Bose–Hubbard model on the body-centred cubic lattice at filling 1

Each site of the infinite body-centred cubic lattice holds any number of bosons, n = b†b. A site has 8 neighbours.
H = −Σ_⟨ij⟩ K_ij + Σ u_i, with K_ij = b_i†b_j + h.c. and u = 15n(n − 1).
Bound e, the lowest energy per site at mean density ⟨n⟩ = 1.

Bounds and percentage ranges are rounded outwards (lower ends down, upper ends up). Gaps and other percentages come from the printed numbers.

Anderson's bound writes H as a sum of overlapping cluster Hamiltonians h, each at least its lowest level. A chemical potential handles the density: replacing u by v = u − 1.1n shifts e by −1.1. Each h conserves N = Σ n, so small N can be diagonalized (levels at or near the minimum are rounded down, to certified floors). For the tail of large N, h is bounded by a sum of one-site floors, since ±K_ij ≤ n_i + n_j.
A bond has h = −K₁₂ + (1/8)(v₁ + v₂). On |1, 1⟩, |2, 0⟩ (symmetrized) it is [−0.275, −2; −2, 3.475]. For N = 0…2 the lowest levels are 0, −1.138, −1.1415. For whole n the floor is 1.875n² − 3.0125n ≥ 3n − 4.525 on each end, so h ≥ 3N − 9.05, which is at least −0.05 from N = 3 on. So e ≥ 1.1 + 4 × (−1.1415) ≥ −3.466.

For the star of bonds around a site, let h be 0.6u − 6.67n at the centre, plus the mean of 0.4u − 2.65n − 4K over its 8 neighbours. For N = 0…12 the lowest levels are 0, −6.971, −7.864, −8.628, −9.278, −9.822, −10.257, −10.576, −10.7595, −10.7604, −10.434, −9.881, −9.146, and none is below −8.251 from there to N = 17. For whole n the floor is 9n² − 19.67n ≥ 2n − 12.67 on the centre and 0.75n² − 1.58125n ≥ 2n − 4.1625 on each of 8 tips, so h ≥ 2N − 45.97, which is at least −9.97 from N = 18 on. The stars add up to H with u replaced by u − 9.32n, so e ≥ 9.32 − 10.7604 ≥ −1.441.

Trial states bound e from above. The best Gutzwiller product of one-site states that was found has probabilities P(0), P(1), … ≈ 0.103, 0.796, 0.099, 0.002, <0.001, … with |⟨b⟩| = 0.71. From its unrounded amplitudes, on-site energy 3.1447 and hopping −4.0035 give e ≤ −0.858. Products of clusters of 2 sites, holding 1/8 of the bonds, give −0.879. Those of 4 sites, holding 1/4 of the bonds, give −0.900.

In the table, a cluster's bonds first have equal weights within a class, each with its share of its ends. Then each u, n and bond gets its own weight. The chemical potential is optimized for every entry. Sectors up to the listed N are certified one by one, on symmetric states, which hold the lowest level by Perron–Frobenius. Gaps from the reweighted bounds to −0.900 are relative to T = 3.99, the size of the hopping energy in the cluster product.
clusters | sites | N ≤ | states in the largest sector | e ≥ (equal) | e ≥ (reweighted) | gap | seconds
bonds | 2 | 24 | 13 | −3.466 | −3.466 | 64% | 0.07
4-rings | 4, 4 | 8 | 29 | −2.310 | −2.310 | 35% | 0.09
stars | 9 | 19 | 1665 | −1.485 | −1.441 | 14% | 1

Once averaged over the lattice's symmetries, a state has the same ⟨n⟩, ⟨u⟩ and ⟨K⟩ throughout each class, and reweighting exploits that. The optimum of the equally weighted stars has these uncertified averages:
part | averages | its best share of the class's u or K
α: 1 site of degree 8 | ⟨n⟩ = 1.00, ⟨u⟩ = 2.93 | 0.60
β: 8 sites of degree 1 | ⟨n⟩ = 1.00, ⟨u⟩ = 2.08 | 0.40
8 bonds α–β | ⟨K⟩ = 1.00 | 1.00
After reweighting, ⟨u⟩ = 2.65 on sites and ⟨K⟩ = 1.02 on bonds. Leaving the weights of n or of u unoptimized gives −1.451 or −1.485. With all weights free, also making equivalent sites agree on every P(n) up to n = 4 adds nothing visible. At the reweighted optimum (−1.441) the 9-site cluster has N = 9, and P(n) ≈ 0.087, 0.827, 0.085, 0.001, <0.001, … on a site of degree 8, against 0.101, 0.799, 0.098, 0.002, <0.001, … in the cluster product. Thus −1.441 ≤ e ≤ −0.900, and the Gutzwiller bound is too high by 1.0% to 15% of T.

With the hopping scaled by s, using reweighted stars:
s | e ≥ | Gutzwiller e ≤ | its largest |⟨b⟩|
1/4 | −0.041 | 0.000 | 0
1/2 | −0.208 | 0.000 | 0
3/4 | −0.625 | −0.100 | 0.47
5/4 | −2.621 | −2.012 | 0.80
3/2 | −4.024 | −3.381 | 0.85
2 | −7.190 | −6.473 | 0.90
As e is concave in s, the true hopping energy at s = 1 is at least (−4.024 + 0.9)/0.5 = −6.248 and at most (−0.9 + 0.208)/0.5 = −1.384.